Certified correlations of the spin-(1, ½, ½) Heisenberg diamond chain

Each cell n ∈ ℤ has spins aₙ, bₙ and cₙ of lengths 1, ½ and ½ (ħ = 1), and

H = Σₙ [aₙ·bₙ + aₙ·cₙ + bₙ·aₙ₊₁ + cₙ·aₙ₊₁ + 0.5 bₙ·cₙ].

Bound the mean of O = cₙ·bₙ₊₁, averaged over n, in every ground state, and then other correlations.

Bounds, including those on probabilities, are rounded outwards (lower ones down, upper ones up). Widths and probabilities come from the printed bounds.

The spectrum of O runs from −0.75 to 0.25. A matrix-product state of bond dimension χ = 48 has energy at most U = −2.6779 per cell. A ground state of H is a trial state for H + tΣₙO, so if that operator's energy is at least L(t), then t⟨O⟩ ≥ L(t) − U.

For t = 1, that operator is the sum of the translates of

K = 0.4 a₁·b₁ + 0.6 a₂·b₂ + 0.4 a₁·c₁ + 0.6 a₂·c₂ + b₁·a₂ + c₁·a₂ + 0.7 b₁·c₁ − 0.2 b₂·c₂ + c₁·b₂.

The lowest sectors of K begin at −2.625 for total spin 0, −2.6313 for 1 and −2.094 for 2. So ⟨O⟩ ≥ (−2.632 + 2.6779)/1 ≥ 0.045.

Averaged over translations, any state's density matrix on the consecutive sites a₁, b₁, c₁, a₂, b₂, c₂, a₃, b₃, c₃ (written a₁…c₃) has equal marginals on its first and last six spins. Minimizing the energy over all such matrices, at round values of t picked with hindsight from the optimization below, gives:

t | L(t) | ⟨O⟩
−20 | −7.635 | ≤ 0.248
−10 | −5.151 | ≤ 0.248
−5 | −3.923 | ≤ 0.250
0.5 | −2.642 | ≥ 0.071
1 | −2.546 | ≥ 0.131
2 | −2.644 | ≥ 0.016

With t optimized for each side, and shown rounded, the interval closes as follows. Each row rests on separate certificates, which are not printed. At infinite t, H drops out, which leaves a bound on O alone, such as an end of its spectrum. Widths are fractions of the operator's spectral range.

best cluster tried of each length, by L(0) | L(0) | best t (lower, upper) | ⟨O⟩ | width | time
b₁…c₂ | −2.87501 | 0.857, −∞ | 0.020 to 0.25 | 23% | 0.09 s
a₁…c₂ | −2.87501 | 1.045, −∞ | 0.057 to 0.25 | 19% | 0.1 s
a₁…a₃ | −2.748 | 0.728, −11 | 0.104 to 0.248 | 14% | 0.3 s
a₁…b₃ | −2.748 | 0.9329, −10 | 0.126 to 0.248 | 12% | 0.5 s
a₁…c₃ | −2.748 | 0.98, −10 | 0.132 to 0.248 | 12% | 1 s

Without any U, a₁…c₃ allows −0.75 to 0.25; with U = −1.87499 (χ = 1), −0.374 to 0.25; with U = −2.384 (χ = 2), −0.113 to 0.25; with U = −2.621 (χ = 4), 0.075 to 0.25.

The same method bounds other means. The last two columns, from the density matrix that gives L(0) and from the trial state, are uncertified.

operator | spectral range | proved on a₁…c₃ | width | at L(0) | trial state
aₙ·bₙ | 1.5 | −0.885 to −0.498 | 26% | −0.718 | −0.701
bₙ·cₙ | 1 | 0.219 to 0.25 | 3.1% | 0.250 | 0.250
cₙ·bₙ₊₁ | 1 | 0.132 to 0.248 | 12% | 0.216 | 0.188
aₙ·aₙ₊₁ | 3 | 0.658 to 0.977 | 11% | 0.865 | 0.751
aₙ·bₙ₊₁ | 1.5 | −0.622 to −0.193 | 29% | −0.429 | −0.288
cₙ·bₙ₊₂ | 1 | 0.046 to 0.248 | 20% | 0.216 | 0.104
aₙ·aₙ₊₂ | 3 | 0.307 to 0.977 | 22% | 0.865 | 0.416
aₙ·bₙ₊₂ | 1.5 | −0.885 to −0.056 | 55% | −0.718 | −0.164

These averages over n have consequences. The spins aₙ and bₙ add up to ½ with mean probability 66.5 to 92.4%. The term 0.5 bₙ·cₙ has a positive mean energy, at least 0.109.